Cluster expansion of a lattice gas on the bcc lattice: how to share the energy among clusters

The infinite bcc lattice consists of the integer points (x, y, z) with all three coordinates even or all odd, with metric R² = x² + y² + z². Each site has an occupation n = 0 or 1, and H = Σ V nᵢnⱼ + Σ W nᵢnⱼnₖ + Σ Y nᵢnⱼnₖnₗ − Σ μ nᵢ, counting each pair once, with couplings labelled by symmetry class. W acts on every image of the triangle (0,0,0), (2,0,0), (1,1,1) (12 per site). Y acts on every image of the tetrahedron (0,0,0), (2,0,0), (1,−1,1), (1,1,1) (6 per site).

class | R² | example | pairs per site
1 | 3 | (0,0,0) to (1,1,1) | 4
2 | 4 | (0,0,0) to (2,0,0) | 3

Bound the ground-state energy per site, E₀, for (V₁, V₂, W, Y, μ) = (3, 2, 1, −1, 5), (3, 1, −1, 1, 8) and (5, 1, −1, 2, 52).

Lower bounds given as decimals are rounded down. Gaps come from the printed bounds.

With spatial averages θ = ⟨n⟩, P = ⟨nᵢnⱼ⟩, T = ⟨nᵢnⱼnₖ⟩ and U = ⟨nᵢnⱼnₖnₗ⟩, the energy per site is E = 4V₁P₁ + 3V₂P₂ + 12WT + 6YU − μθ. If a cluster's energy ε averages to E over its symmetry images, then E₀ ≥ min ε. Equal shares divide each coefficient by the number of such terms in the cluster. Optimized shares, from a linear program, move weight between terms that are congruent under the lattice's symmetries. Consistent marginals also allow differences of congruent products that are not in H, which average to zero too. Every bound is checked exactly on all states. The clusters need not be nested, and a site's letter also stands for its value.

sites | cluster | terms in θ, P₁, P₂, T, U | states up to symmetry
6 | a (1,1,−1), b (0,0,0), c (2,0,0), d (0,2,0), e (2,2,0), f (1,1,1) | 6, 8, 5, 12, 4 | 18
8 | a (1,1,−1), b (0,0,0), c (2,0,0), d (0,2,0), e (1,−1,1), f (−1,1,1), g (1,1,1), k (0,0,2) | 8, 13, 6, 18, 6 | 46
9 | a (0,−2,0), b (−2,0,0), c (0,0,0), d (2,0,0), e (0,2,0), f (−1,−1,1), g (1,−1,1), k (−1,1,1), l (1,1,1) | 9, 12, 8, 16, 4 | 102
10 | a (1,−1,−1), b (1,1,−1), c (0,0,0), d (2,0,0), e (0,2,0), f (2,2,0), g (1,−1,1), k (1,1,1), l (0,0,2), m (2,0,2) | 10, 16, 11, 28, 10 | 336
13 | a (0,0,0), b (2,0,0), c (0,2,0), d (2,2,0), e (1,−1,1), f (−1,1,1), g (1,1,1), k (3,1,1), l (1,3,1), m (0,0,2), o (2,0,2), p (0,2,2), r (2,2,2) | 13, 24, 16, 44, 16 | 708

The 6-site cluster can be checked by hand. The table below lists its states up to symmetry, with their sums of the terms in θ, P₁, P₂, T, U, and their energies.
For (3, 2, 1, −1, 5), equal shares for (θ, P₁, P₂, T, U) are (−5/6, 3/2, 6/5, 1, −3/2), which gives ε₁ ≥ −5/3. Adding −(5/12)(a + f) + (5/24)(b + c + d + e) − (1/80)(bc + bd + ce + de) + (1/20)af, which averages to 0, gives ε₁′ ≥ −5/4.
For (3, 1, −1, 1, 8), equal shares are (−4/3, 3/2, 3/5, −1, 3/2), which gives ε₂ ≥ −44/15. Adding −(13/60)(a + f) + (13/120)(b + c + d + e), which averages to 0, gives ε₂′ ≥ −5/2.
For (5, 1, −1, 2, 52), equal shares are (−26/3, 5/2, 3/5, −1, 3), which gives ε₃ ≥ −524/15. Adding (133/120)(bc + bd + ce + de) − (133/30)af, which averages to 0, gives ε₃′ ≥ −61/2.

abcdef | sums of its terms | 30ε₁ | 16ε₁′ | 30ε₂ | 40ε₂′ | 30ε₃ | 24ε₃′
000000 | 0, 0, 0, 0, 0 | 0 | 0 | 0 | 0 | 0 | 0
000001 | 1, 0, 0, 0, 0 | −25 | −20 | −40 | −62 | −260 | −208
000010 | 1, 0, 0, 0, 0 | −25 | −10 | −40 | −49 | −260 | −208
000011 | 2, 1, 0, 0, 0 | −5 | −6 | −35 | −51 | −445 | −356
000110 | 2, 0, 1, 0, 0 | −14 | −1 | −62 | −74 | −502 | −375
000111 | 3, 2, 1, 1, 0 | 81 | 43 | −42 | −56 | −642 | −487
001100 | 2, 0, 0, 0, 0 | −50 | −20 | −80 | −98 | −520 | −416
001101 | 3, 2, 0, 0, 0 | 15 | 8 | −30 | −40 | −630 | −504
001110 | 3, 0, 2, 0, 0 | −3 | 8 | −84 | −99 | −744 | −542
001111 | 4, 3, 2, 2, 0 | 167 | 92 | −49 | −61 | −839 | −618
011110 | 4, 0, 4, 0, 0 | 44 | 36 | −88 | −100 | −968 | −668
011111 | 5, 4, 4, 4, 0 | 319 | 176 | −68 | −82 | −1048 | −732
100001 | 2, 0, 1, 0, 0 | −14 | −20 | −62 | −100 | −502 | −508
100011 | 3, 2, 1, 1, 0 | 81 | 34 | −42 | −69 | −642 | −620
100111 | 4, 4, 2, 4, 1 | 227 | 115 | −19 | −34 | −734 | −667
101101 | 4, 4, 1, 2, 0 | 176 | 88 | −22 | −38 | −782 | −732
101111 | 5, 6, 3, 7, 2 | 373 | 196 | 4 | 1 | −826 | −714
111111 | 6, 8, 5, 12, 4 | 570 | 304 | 30 | 40 | −870 | −696

For (3, 2, 1, −1, 5), take particles only where x + y + z ≡ 0 mod 4 (4-site cell, D0₃ order). Its moments (θ, P₁, P₂, T, U) are (1/4, 0, 0, 0, 0), so E₀ ≤ −5/4. The table gives a lowest state of each cluster under equal shares, and its lower bounds. Gaps, in brackets, are relative to the ordering energy (a uniformly random configuration’s energy minus this one’s), 25/8 + 5/4 = 35/8. Consistent marginals gain nothing over optimized shares on these clusters.

sites | lowest state | equal | optimized
6 | 001100 | −5/3 (9.5%) | −5/4
8 | 00110001 | −15/8 (14%) | −5/4
9 | 110110000 | −20/9 (22%) | −5/4
10 | 0001100010 | −3/2 (5.7%) | −5/4
13 | 0000110110000 | −20/13 (6.6%) | −5/4

So E₀ = −5/4. On 6 sites equal shares pick 001100, which, averaged over the cluster's symmetries, gives ⟨b⟩ = 1/2 but ⟨a⟩ = 0, although these are congruent.

For (3, 1, −1, 1, 8), take particles only where x ≡ 0 mod 2 (2-site cell, B2 order). Its moments are (1/2, 0, 1/2, 0, 0), so E₀ ≤ −5/2. Gaps, in brackets, are relative to the ordering energy, −11/8 + 5/2 = 9/8. Consistent marginals gain nothing over optimized shares on these clusters.

sites | lowest state | equal | optimized
6 | 011110 | −44/15 (39%) | −5/2
8 | 00110001 | −3 (44%) | −5/2
9 | 110110000 | −32/9 (94%) | −5/2
10 | 1000110011 | −38/11 (85%) | −5/2
13 | 1111000001111 | −139/52 (15%) | −5/2

So E₀ = −5/2.

For (5, 1, −1, 2, 52), take vacancies only where x + y + z ≡ 0 mod 4 (4-site cell, D0₃ order). Its moments are (3/4, 1/2, 1/2, 1/4, 0), so E₀ ≤ −61/2. Gaps, in brackets, are relative to the ordering energy, −21 + 61/2 = 19/2. Consistent marginals gain nothing over optimized shares on these clusters.

sites | lowest state | equal | optimized
6 | 011111 | −524/15 (47%) | −61/2
8 | 10111111 | −444/13 (38%) | −61/2
9 | 110111111 | −619/18 (41%) | −61/2
10 | 1111111011 | −35.017 (48%) | −61/2
13 | 1111110111111 | −4855/132 (66%) | −61/2

So E₀ = −61/2. On 6 sites equal shares pick 011111, which gives ⟨af⟩ = 0 but ⟨bc⟩ = 1.

The linear programs for the two largest clusters took 0.2 s on 10 sites and 0.4 s on 13 sites.